Ground-state bootstrap of three planar rotors with ferromagnetic coupling

The angles φⱼ have period 2π, and nⱼ = −i ∂/∂φⱼ has no cut-off. H = n₁² + 0.5n₂² + n₃² + V, with
  V = −2 cos 2φ₁ − 2 cos(φ₁ − φ₃) − 2 cos(φ₁ − φ₂) + 2 cos 2φ₃.
Bound the ground energy E₀ on both sides.

Bounds are rounded outwards (lower ones down, upper ones up). Gaps and growth factors come from the printed numbers.

The ground state is invariant under (φ₁, φ₂, φ₃) → (−φ₁, −φ₂, −φ₃) and (φ₁, φ₂, φ₃) → (φ₁ + π, φ₂ + π, φ₃ + π). For an angle θ, write i[H, θ] = 2κm with [θ, m] = i, and V′ = i[m, V]. The stationarity of m sin tθ is the recursion 2κt⟨m cos tθ m⟩ = ⟨V′ sin tθ⟩ − ½κt³⟨cos tθ⟩. For instance, at t = 1:
  θ = 2φ₁: κ = 4, m = 0.5n₁, V′ = 2 sin 2φ₁ + sin(φ₁ − φ₃) + sin(φ₁ − φ₂)
    ⟨m cos θ m⟩ = (2 − 4⟨cos 2φ₁⟩ + ⟨cos(φ₁ + φ₂)⟩ + ⟨cos(φ₁ + φ₃)⟩ − 2⟨cos 4φ₁⟩ − ⟨cos(3φ₁ − φ₃)⟩ − ⟨cos(3φ₁ − φ₂)⟩)/16
  θ = φ₁ − φ₃: κ = 2, m = 0.5n₁ − 0.5n₃, V′ = 2 sin 2φ₁ + 2 sin(φ₁ − φ₃) + sin(φ₁ − φ₂) + 2 sin 2φ₃
    ⟨m cos θ m⟩ = 0.25 − 0.25⟨cos(φ₁ − φ₃)⟩ + 0.125⟨cos(φ₂ − φ₃)⟩ − 0.25⟨cos(3φ₁ − φ₃)⟩ − 0.25⟨cos(2φ₁ − 2φ₃)⟩ − 0.125⟨cos(2φ₁ − φ₂ − φ₃)⟩ + 0.25⟨cos(φ₁ − 3φ₃)⟩
  θ = φ₁ − φ₂: κ = 1.5, m = (2n₁ − n₂)/3, V′ = (8 sin 2φ₁ + 4 sin(φ₁ − φ₃) + 6 sin(φ₁ − φ₂))/3
    ⟨m cos θ m⟩ = (12 + 16⟨cos(φ₁ + φ₂)⟩ − 9⟨cos(φ₁ − φ₂)⟩ + 8⟨cos(φ₂ − φ₃)⟩ − 16⟨cos(3φ₁ − φ₂)⟩ − 8⟨cos(2φ₁ − φ₂ − φ₃)⟩ − 12⟨cos(2φ₁ − 2φ₂)⟩)/36

For a real periodic F, H is the local energy ε = (H exp F)/exp F plus a positive form in the operators ∂ⱼ − ∂ⱼF. Take
  F = 0.3 cos 2φ₁ + 0.4 cos(φ₁ − φ₃) + 0.4 cos(φ₁ − φ₂) − 0.3 cos 2φ₃
  ∂₁F = −0.6 sin 2φ₁ − 0.4 sin(φ₁ − φ₃) − 0.4 sin(φ₁ − φ₂)
  ∂₂F = 0.4 sin(φ₁ − φ₂)
  ∂₃F = 0.4 sin(φ₁ − φ₃) + 0.6 sin 2φ₃
  ε = −0.64 − 0.8 cos 2φ₁ − 0.24 cos(φ₁ + φ₂) − 1.2 cos(φ₁ − φ₃) − 1.4 cos(φ₁ − φ₂) − 0.16 cos(φ₂ − φ₃) + 0.8 cos 2φ₃ + 0.18 cos 4φ₁ + 0.24 cos(3φ₁ − φ₃) + 0.24 cos(3φ₁ − φ₂) + 0.16 cos(2φ₁ − 2φ₃) + 0.16 cos(2φ₁ − φ₂ − φ₃) + 0.12 cos(2φ₁ − 2φ₂) − 0.24 cos(φ₁ − 3φ₃) + 0.18 cos 4φ₃
A sum of squares proves ε ≥ −3.6, so E₀ ≥ −3.6. With more harmonics,
  F = 0.26 cos 2φ₁ + 0.21 cos(φ₁ + φ₂) + 0.48 cos(φ₁ − φ₃) + 0.61 cos(φ₁ − φ₂) − 0.35 cos 2φ₃ − 0.02 cos(3φ₁ − φ₃) + 0.01 cos(φ₁ − 3φ₃)
  ε = −0.92525 − 0.85755 cos 2φ₁ − 0.0022 cos(φ₁ + φ₂) + 0.0864 cos(φ₁ + φ₃) − 0.9878 cos(φ₁ − φ₃) − 1.1942 cos(φ₁ − φ₂) − 0.06405 cos 2φ₂ − 0.1008 cos(φ₂ + φ₃) − 0.2928 cos(φ₂ − φ₃) + 0.5808 cos 2φ₃ + 0.1352 cos 4φ₁ + 0.1092 cos(3φ₁ + φ₂) − 0.014 cos(3φ₁ + φ₃) + 0.0496 cos(3φ₁ − φ₃) + 0.3172 cos(3φ₁ − φ₂) + 0.033075 cos(2φ₁ + 2φ₂) + 0.1374 cos(2φ₁ + φ₂ − φ₃) + 0.0012 cos(2φ₁ + 2φ₃) + 0.2304 cos(2φ₁ − 2φ₃) + 0.3054 cos(2φ₁ − φ₂ − φ₃) + 0.279075 cos(2φ₁ − 2φ₂) − 0.0052 cos(φ₁ + 3φ₃) − 0.236 cos(φ₁ − 3φ₃) − 0.0021 cos(φ₂ + 3φ₃) − 0.0061 cos(φ₂ − 3φ₃) + 0.245 cos 4φ₃ − 0.0312 cos(5φ₁ − φ₃) − 0.0126 cos(4φ₁ + φ₂ − φ₃) − 0.0384 cos(4φ₁ − 2φ₃) − 0.0366 cos(4φ₁ − φ₂ − φ₃) + 0.0192 cos(3φ₁ − 3φ₃) + 0.0021 cos(2φ₁ + φ₂ − 3φ₃) + 0.0192 cos(2φ₁ − 4φ₃) + 0.0061 cos(2φ₁ − φ₂ − 3φ₃) − 0.021 cos(φ₁ − 5φ₃) + 0.002 cos(6φ₁ − 2φ₃) − 0.0012 cos(4φ₁ − 4φ₃) + 0.0005 cos(2φ₁ − 6φ₃)
Now ε ≥ −3.21, so E₀ ≥ −3.21.

At level L, an operator O combines products of up to L of V's exponentials, and of up to L − 1 with one nⱼ. Every state has ⟨O†O⟩ ≥ 0, and the ground state is stationary and has ⟨O†[H, O]⟩ ≥ 0 too. The least and greatest ⟨H⟩ that they allow bound E₀, by exactly checked semidefinite duals. The gap is from the lower bound to the best trial energy, relative to the energy gained from V, −E₀ ≈ 2.47.

L | operators | lower, from ⟨O†O⟩ alone | lower | upper | gap | seconds
1 | 12 | −3.10 | −2.88 | none | 0.17 | 0.07
2 | 64 | −2.539 | −2.496 | 0.52 | 0.010 | 10

Trial states give E₀ ≤ −2.19 (a product state) and E₀ ≤ −2.471 (all |nⱼ| ≤ 9). With constraints left out at level 2:

restriction | lower | distance from the best trial energy grows by
only multiples of one term's angle | −2.528 | ×2.3
no product of two exponentials | −2.568 | ×3.9
no new operator uses 2φ₁ | −2.60 | ×5.2
no new operator uses φ₁ − φ₃ | −2.541 | ×2.8
no new operator uses φ₁ − φ₂ | −2.59 | ×4.8

The constraints bound other means too. The last two columns are uncertified.

mean of | certified at level 2, with ⟨H⟩ ≤ the trial energy | an optimum of ⟨O†O⟩ ≥ 0 at level 1 | product state
cos(φ₁ − φ₂) | [0.688, 0.743] | 0.74 | 0.70
cos(φ₁ − φ₃) | [0.431, 0.522] | 0.48 | 0.38
cos 2φ₁ | [0.34, 0.49] | 0.48 | 0.53
cos 2φ₃ | [−0.39, −0.26] | −0.43 | −0.31
n₁² | [0.65, 0.84] | 0.54 | 0.87
n₁n₂ | [−0.263, −0.167] | −0.14 | 0 within 10⁻⁴
n₃² | [0.37, 0.55] | 0.40 | 0.47

Second-order perturbation theory gives −3.333, which is provably too low. The harmonic approximation min V + ½Σω, with min V ≈ −6.472 and ω ≈ 1.25, 3.94, 4.60, gives −1.577, which is provably too high.